A particle in a floor plan of 15 rectangles

· · A · · B ·
C D E F G H I
J K L M · · ·
· N O · · · ·

The columns are 2, 1, 2, 3, 1, 3 and 2 wide, and the rows, from the top, 3, 1, 3 and 1 high. Bound the lowest eigenvalue λ of the continuum −∇² in the lettered region, with ψ = 0 on its walls. How is the kinetic energy shared between the directions?

Bounds, including the ranges in percent, are rounded outwards (lower ones down, upper ones up). Gaps and those ranges come from the printed bounds.

Enlarging the region lowers λ, so the enclosing 14×8 box gives λ ≥ π²(1/196 + 1/64) ≥ 0.2045. Rounding it into a disc of the same area 56 also lowers it (Faber–Krahn), so λ ≥ 2.4048²π/56 ≥ 0.3244. Along a wall-to-wall chord of length ℓ, the kinetic energy is at least π²/ℓ² per unit probability. Summed over the axis-parallel chords through a point, 1/ℓ² is 1/196 + 1/64 = 65/3136 in E; 1/64 + 1/64 = 1/32 in L; 1/196 + 1/25 = 221/4900 in D; 1/64 + 1/25 = 89/1600 in K; 1/196 + 1/16 = 53/784 in C, F and H; 1/64 + 1/16 = 5/64 in J and M; and no less in A, B, G, I, N and O. So λ ≥ 65π²/3136 ≥ 0.2045.

The inscribed 8×4 rectangle CDEFJKLM gives λ ≤ 5π²/64 ≤ 0.7711. A better trial state mixes the normalized ground states of three rectangles, each extended by zero: u₁ on CDEFJKLM (8×4, level 0.7711), u₂ on DEKLNO (3×5, level 1.492) and u₃ on AELO (2×8, level 2.622). Where they overlap, (∫uᵢuⱼ, ∫∇uᵢ·∇uⱼ) is (0.687, 0.378) for u₁u₂; (0.491, 0.152) for u₁u₃; (0.618, 0.774) for u₂u₃. These are rounded to the safe side, and ψ = 20u₁ + 3u₂ + 2u₃ has ∫ψ² ≥ 542.136 and ∫|∇ψ|² ≤ 399.164, so λ ≤ 0.7363.

Hersch's method gives each shared edge its own number p, and adds p∫ψ² over that edge to the energy on one side and −p∫ψ² on the other, which changes nothing in total. Each rectangle then separates into intervals with these Robin coefficients at their ends (∞ at walls), and λ is at least the lowest rectangle's level. The table gives each interval's two coefficients and its ground state, with rounded constants and coordinates measured within the rectangle, and adds up the exact levels, each rounded down.

rectangle | x ends: ground state | y ends: ground state | level ≥
A | (∞, ∞): sin(πx/2) | (−1.36, ∞): sinh(1.36(3−y)) | 2.467 − 1.848 = 0.619
B | (∞, ∞): sin(πx/3) | (−0.73, ∞): sinh(0.710(3−y)) | 1.096 − 0.504 = 0.592
C | (∞, −0.38): sin(0.414x) | (−0.85, ∞): sin(0.661(1−y)) | 0.171 + 0.436 = 0.607
D | (0.38, −0.56): cosh(0.646x + 0.68) | (−0.63, ∞): sin(1.02(1−y)) | −0.418 + 1.031 = 0.613
E | (0.56, 0.53): cos(0.677x − 0.69) | (−0.5, 1.36): sin(0.374(1−y) + 0.27) | 0.458 + 0.139 = 0.597
F | (−0.53, 3.04): sinh(0.491(3−x) + 0.16) | (−0.7, ∞): sin(0.921(1−y)) | −0.242 + 0.847 = 0.605
G | (−3.04, 1.77): cosh(3.04(1−x) + 0.66) | (∞, ∞): sin(πy) | −9.264 + 9.869 = 0.605
H | (−1.77, 3.04): sinh(1.77(3−x) + 0.67) | (∞, 0.73): sin(1.93y) | −3.133 + 3.732 = 0.599
I | (−3.04, ∞): sinh(3.04(2−x)) | (∞, ∞): sin(πy) | −9.242 + 9.869 = 0.627
J | (∞, −0.52): sinh(0.174x) | (∞, 0.85): sin(0.796y) | −0.031 + 0.634 = 0.603
K | (0.52, −0.2): cos(0.442x − 0.87) | (1.3, 0.63): sin(0.633y + 0.45) | 0.194 + 0.401 = 0.595
L | (0.2, 0.33): cos(0.490x − 0.39) | (1.12, 0.5): sin(0.594y + 0.49) | 0.240 + 0.353 = 0.593
M | (−0.33, ∞): sin(0.0577(3−x)) | (∞, 0.7): sin(0.770y) | 0.003 + 0.592 = 0.595
N | (∞, −0.42): sin(1.25x) | (∞, −1.3): sinh(0.978y) | 1.551 − 0.956 = 0.595
O | (0.42, ∞): sin(0.987(2−x)) | (∞, −1.12): sinh(0.607y) | 0.973 − 0.369 = 0.604

Hence λ ≥ 0.592, set by B. Subdividing tightens this. Each row below uses the optimal p on its grid for the lower bound, and Rayleigh–Ritz with piecewise biquadratic functions for the upper one. Graded parts grow as 1:3:5:… from both ends.

parts per side | numbers p | functions | lower | upper | gap/upper | time
1 | 18 | 37 | 0.596 | 0.644 | 7.5% | 7 ms
2 equal | 96 | 193 | 0.607 | 0.637 | 4.7% | 20 ms
4 equal | 432 | 865 | 0.618 | 0.634 | 2.5% | 50 ms
8 equal | 1824 | 3649 | 0.6255 | 0.6324 | 1.1% | 0.2 s
8 graded | 1824 | 3649 | 0.6285 | 0.6318 | 0.52% | 0.1 s
16 graded | 7488 | 14977 | 0.63068 | 0.63160 | 0.15% | 0.7 s

The certificate's 0.592 closes 87% of the gap between Faber–Krahn's 0.3244 and the upper bound 0.63160.

Let T be the ground state's kinetic energy along the x axis. Multiplying that term by t is the same as dividing lengths along the axis by √t, and the new level is at most 0.63160 + (t − 1)T.

t | lower | upper | hence
0.25 | 0.4154 | 0.4167 | T ≤ 0.289
0.64 | 0.5489 | 0.5504 | T ≤ 0.230
0.81 | 0.5892 | 0.5908 | T ≤ 0.224
1.21 | 0.6721 | 0.6738 | T ≥ 0.192
1.44 | 0.7160 | 0.7177 | T ≥ 0.191
4 | 1.1501 | 1.1518 | T ≥ 0.172

With 0.63068 ≤ λ ≤ 0.63160, T is 30% to 36% of λ along x (the best trial state has 32.8%).